The one-dimensional soft-Coulomb model of [H–He–H–H–H]²⁺

Four electrons on a continuous line repel by w(r) = 1/√(r² + 1), in atomic units. Fixed nuclei of charges 1, 2, 1, 1 and 1 at x = −5.25, −2.75, 0.25, 2.25 and 5.25 attract each with v(x) = −1/√((x + 5.25)² + 1) − 2/√((x + 2.75)² + 1) − 1/√((x − 0.25)² + 1) − 1/√((x − 2.25)² + 1) − 1/√((x − 5.25)² + 1). E is the lowest triplet, and E′ the second triplet. Nuclear repulsion is not included.

Bounds, including those on v and orbital energies, are rounded outwards (lower ones down, upper ones up). Gaps come from the printed numbers.

Cutting the line at ±14 with Neumann conditions can only lower E, and v ≥ −0.474 outside. With one, two, three or four electrons out there, their repulsion dropped and the rest bounded as below, the energy is at least −6.096 − 0.474 = −6.570, −4.530 − 2 × 0.474 = −5.478, −2.560 − 3 × 0.474 = −3.982 or −4 × 0.474 = −1.896. So a lower bound for |x| < 14 holds on the whole line, up to −6.570.

At the nuclei, v(−5.25) = −1 − 2/√7.25 − 1/√31.25 − 1/√57.25 − 1/√111.25 = −2.149, v(−2.75) = −1/√7.25 − 2 − 1/√10 − 1/√26 − 1/√65 = −3.008, v(0.25) = −1/√31.25 − 2/√10 − 1 − 1/√5 − 1/√26 = −2.455, v(2.25) = −1/√57.25 − 2/√26 − 1/√5 − 1 − 1/√10 = −2.288 and v(5.25) = −1/√111.25 − 2/√65 − 1/√26 − 1/√10 − 1 = −1.855. Inside the cuts, orbitals 1 to 6 have energies of at least −2.560, −2.212, −1.946, −1.745, −1.532, −1.309. Dropping w gives E ≥ −2 × 2.560 − 2.212 − 1.946 = −9.278.

A preliminary trial state gives E ≤ −7.13. Bazley's inequality w ≥ P[P(w + c)⁻¹P]⁻¹P − c holds for any projection P and shift c > 0. If P keeps the orbital products with energy under the cutoff −7.13 + 6c, all others stay at or above −7.13, and a finite matrix gives the bound. Projected singly, the pairs in the orbitals (1,1,2,3), even or odd under exchange, would trade means for harmonic means:
pair | number | ⟨w⟩ | 1/⟨1/(w + 0.02)⟩ − 0.02
(1,1) even | 1 | 0.707 | 0.617
(1,2) odd | 1.5 | 0.378 − 0.056 ≈ 0.322 | 0.280
(1,2) even | 0.5 | 0.378 + 0.056 ≈ 0.434 | 0.330
(1,3) odd | 1.5 | 0.428 − 0.066 ≈ 0.362 | 0.293
(1,3) even | 0.5 | 0.428 + 0.066 ≈ 0.494 | 0.333
(2,3) odd | 1 | 0.402 − 0.100 ≈ 0.302 | 0.237
First order is about −9.278 + 0.707 + 1.5 × 0.322 + 0.5 × 0.434 + 1.5 × 0.362 + 0.5 × 0.494 + 0.302 ≈ −6.779. The cutoff −7.01 keeps 191 triplets and gives −7.160. The best trial state's main configurations in the first eight orbitals have these uncertified weights.
orbitals | energy | in that matrix's lowest state | in the best trial state
(1,1,2,5) | −2 × 2.560 − 2.212 − 1.532 = −8.864 | 0.3068 | 0.3048
(1,1,2,4) | −2 × 2.560 − 2.212 − 1.745 = −9.077 | 0.2804 | 0.2756
(1,1,2,3) | −2 × 2.560 − 2.212 − 1.946 = −9.278 | 0.2430 | 0.2388
(1,2,3,4) | −2.560 − 2.212 − 1.946 − 1.745 = −8.463 | 0.0553 | 0.0584
(1,1,2,6) | −2 × 2.560 − 2.212 − 1.309 = −8.641 | 0.0185 | 0.0182
(1,1,3,5) | −2 × 2.560 − 1.946 − 1.532 = −8.598 | 0.0176 | 0.0176
(1,2,4,5) | −2.560 − 2.212 − 1.745 − 1.532 = −8.049 | 0.0148 | 0.0175
all others | – | 0.0636 | 0.0691

Rayleigh–Ritz with walls at ±14 gives upper bounds, and gaps are relative to w's effect, 2.13.
c | cutoff | Neumann states | lower | upper | gap | time
0.02 | −7.01 | 191 | −7.160 | −7.143 | 0.80% | 0.14 s
0.15 | −6.23 | 559 | −7.1515 | −7.1460 | 0.26% | 0.34 s
0.3 | −5.33 | 1521 | −7.1489 | −7.1467 | 0.10% | 1.7 s
So −7.1489 ≤ E ≤ −7.1467. The trial state has ⟨Σw⟩ ≈ 1.78 and largest natural occupations 1.959, 0.998, 0.993, 0.037, with 0.47, 1.51, 0.73, 0.59 and 0.70 electrons nearest to x = −5.25, −2.75, 0.25, 2.25 and 5.25.

The same method encloses the other state.
state | bound without w (inside the cuts) | main orbitals and weight | lower | upper | minus E
second triplet | −9.077 | (1,1,2,3), 27% | −6.9858 | −6.9818 | [0.1609, 0.1671]

Moving the five nuclei gives:
spacings | nuclear repulsion | that plus E | E′ − E
1.5, 2, 1, 2 | 5.1428 | [−3.5122, −3.5064] | [0.2487, 0.2613]
2, 2.5, 1.5, 2.5 | 4.0932 | [−3.7172, −3.7125] | [0.1898, 0.2012]
2.5, 3, 2, 3 | 3.38095 | [−3.7680, −3.7657] | [0.1609, 0.1671]
3, 3.5, 2.5, 3.5 | 2.8728 | [−3.7584, −3.7508] | [0.1319, 0.1469]
4, 4.5, 3.5, 4.5 | 2.2026 | [−3.683, −3.669] | [0.078, 0.107]
So along this path the total has a local minimum between (2, 2.5, 1.5, 2.5) and (3, 3.5, 2.5, 3.5).